Local-energy lower bounds in the S sector of charges −1, −1, +2 with masses 3, 1, 1

Particles 1, 2 and 3 have charges −1, −1, +2 and masses 3, 1, 1, and move in continuous space. With ħ = 1,
H = p₁²/6 + p₂²/2 + p₃²/2 − 2/r₁ − 2/r₂ + 1/r₁₂,
where r₁ and r₂ are measured from particle 3 and p₃ = −p₁ − p₂.
The S sector has L = 0 and even parity. Its continuum starts at E∞ = −1.5, the 1s energy of the pair (1, 3), whose reduced mass is 0.75. Bound the bottom E₁ of its spectrum from below without knowing any higher level, with gaps relative to the binding energy B = E∞ − E₁.

Bounds and the final range are rounded outwards (lower ends down, upper ends up). Gaps come from the printed numbers.

Barta's inequality. Take φ = exp(−S), which needn't be normalizable. Writing ψ = φf gives ⟨H⟩ = ∫ |φ|² Σᵢ|∇ᵢf|²/(2mᵢ) + ⟨Hφ/φ⟩, so E₁ is at least the infimum of the local energy Hφ/φ = V + Σᵢ(ΔᵢS − |∇ᵢS|²)/(2mᵢ). The poles of the potential V cancel if S's slope in each distance is exactly that pair's reduced mass times its attraction, here 0.75 × 2, 0.5 × 2 and −0.75 × 1. That gives S₀ = 1.5r₁ + r₂ − 0.75r₁₂ and, with θᵢ the angle at particle i,
Hφ/φ = −2.875 + 0.375 cos θ₁ + 0.75 cos θ₂ − 1.5 cos θ₃.
This is least on a straight line, since a stationary triangle would need all three cosines' coefficients to share a strict sign. With particle 1, 2 or 3 in the middle it is −4, −4.75 or −0.25, so E₁ ≥ −4.75. Dropping the repulsion and p₃² gives −8, which is worse. From above, 140 Hylleraas terms give E₁ ≤ −1.9141, which sets the scale B ≈ 0.4141.

Cubic corrections. Take S = S₀ + P/(ℓ² + r₁² + r₂²) with ℓ = 2, where the cubic P leaves those slopes unchanged wherever two particles meet. Hφ/φ is concave in P, so the best P solves a convex problem. Its terms were dropped one at a time, always the one least missed on a sample of triangles. The table admits them in the reverse order, and gives the best bound so far:
term added | E₁ ≥ | gap/B
r₁₂² | −4.75 | 6.8
r₁(r₂² − r₁₂²) | −4.01 | 5.1
r₂³ | −3.44 | 3.7
r₁³ | −3.42 | 3.6
r₂(r₁² − r₁₂²) | −3.35 | 3.5
r₁₂³ | −3.3 | 3.3
[r₁r₂(r₁ + r₂ − r₁₂) + r₁₂(r₁² + r₂²)/2] | −2.869 | 2.3
r₁² | −2.824 | 2.2
r₂² | −2.758 | 2.0
r₁₂(r₁² − r₂²) | −2.746 | 2.0
With all the terms, ℓ = 0.3 gives −3.37, ℓ = 0.8 gives −3, ℓ = 4 gives −2.96 and ℓ = 10 gives −3.78.

Certificates. Clearing denominators turns Hφ/φ − E into a polynomial of degree 11, and its Bernstein coefficients are checked to be nonnegative on boxes of size and shape that cover all triangles, however large. With P's coefficients rounded, which can cost a little,
P = 1.4r₁₂² − 0.63r₁(r₂² − r₁₂²) proves E₁ ≥ −4.01;
P = 1.9r₁₂² − 0.41r₁³ − 0.25r₂³ − 0.071r₁₂³ − 0.2r₁(r₂² − r₁₂²) − 0.15r₂(r₁² − r₁₂²) proves E₁ ≥ −3.33;
P = 0.742r₁² + 0.392r₂² + 1.86r₁₂² − 1.03r₁³ − 0.832r₂³ − 0.671r₁₂³ − 0.922r₁(r₂² − r₁₂²) − 0.931r₂(r₁² − r₁₂²) + 1.13[r₁r₂(r₁ + r₂ − r₁₂) + r₁₂(r₁² + r₂²)/2] proves E₁ ≥ −2.763. On a few triangles, the local energy of S₀ compares as follows with that for the last P, whose three parts use the unrounded slopes:
r₁, r₂, r₁₂ | Hφ/φ for S₀ | S's three slopes | V | terms linear in S | quadratic term | Hφ/φ
0.7, 1.4, 0.7 | −4.00 | 1.51, 0.596, −0.0333 | −2.86 | 3.63 | −2.77 | −2.00
0.7, 3.5, 2.8 | −4.00 | 1.51, 0.0165, 0.500 | −3.07 | 3.04 | −1.48 | −1.51
0.7, 3.5, 4.2 | −0.25 | 1.65, 0.134, 0.286 | −3.190 | 3.198 | −1.863 | −1.855
1.4, 0.7, 0.7 | −4.75 | 1.06, 0.978, −0.0347 | −2.86 | 3.79 | −2.77 | −1.84
1.4, 7, 7 | −2.25 | 1.59, 0.0493, 0.240 | −1.571 | 1.488 | −1.762 | −1.845
2.1, 2.8, 3.5 | −2.05 | 1.06, 0.264, 0.508 | −1.38 | 0.46 | −1.21 | −2.13
2.8, 3.5, 0.7 | −4.00 | 1.23, 0.499, −0.332 | 0.14 | 0.41 | −1.92 | −1.37
3.5, 1.4, 2.8 | −3.74 | 0.374, 0.984, 0.485 | −1.643 | 1.687 | −1.364 | −1.320

What holds the cubic bound down at ℓ = 2. The dual optimum (uncertified) is a distribution over the triangles where Hφ/φ is least. Each row merges nearby triangles and shows the heaviest:
weight | r₁, r₂, r₁₂
47% | 1.25, 1.52, 2.29
21% | 0.624, 0.624, ≈ 0 (flat)
15% | infinitely large, as 1.00 : 1.00 : ≈ 0 (flat)
10% | ≈ 0, 1.25, 1.25 (flat)
4% | infinitely large, as 1.00 : ≈ 0 : 1.00 (flat)
3% | 1.23, ≈ 0, 1.23 (flat)
< 1% | all others

Higher degrees. Take S = S₀ + P/(ℓ² + r₁² + r₂²)ⁿ, with P of degree 2n + 1 and ℓ from a coarse scan:
n | coefficients | ℓ | E₁ ≥ | gap/B | seconds
1 | 10 | 2 | −2.746 | 2.0 | 0.6
2 | 40 | 2 | −2.027 | 0.27 | 3
3 | 98 | 1 | −1.9349 | 0.050 | 30
So −1.9349 ≤ E₁ ≤ −1.9141. The binding energy lies between 0.4141 and 0.4349.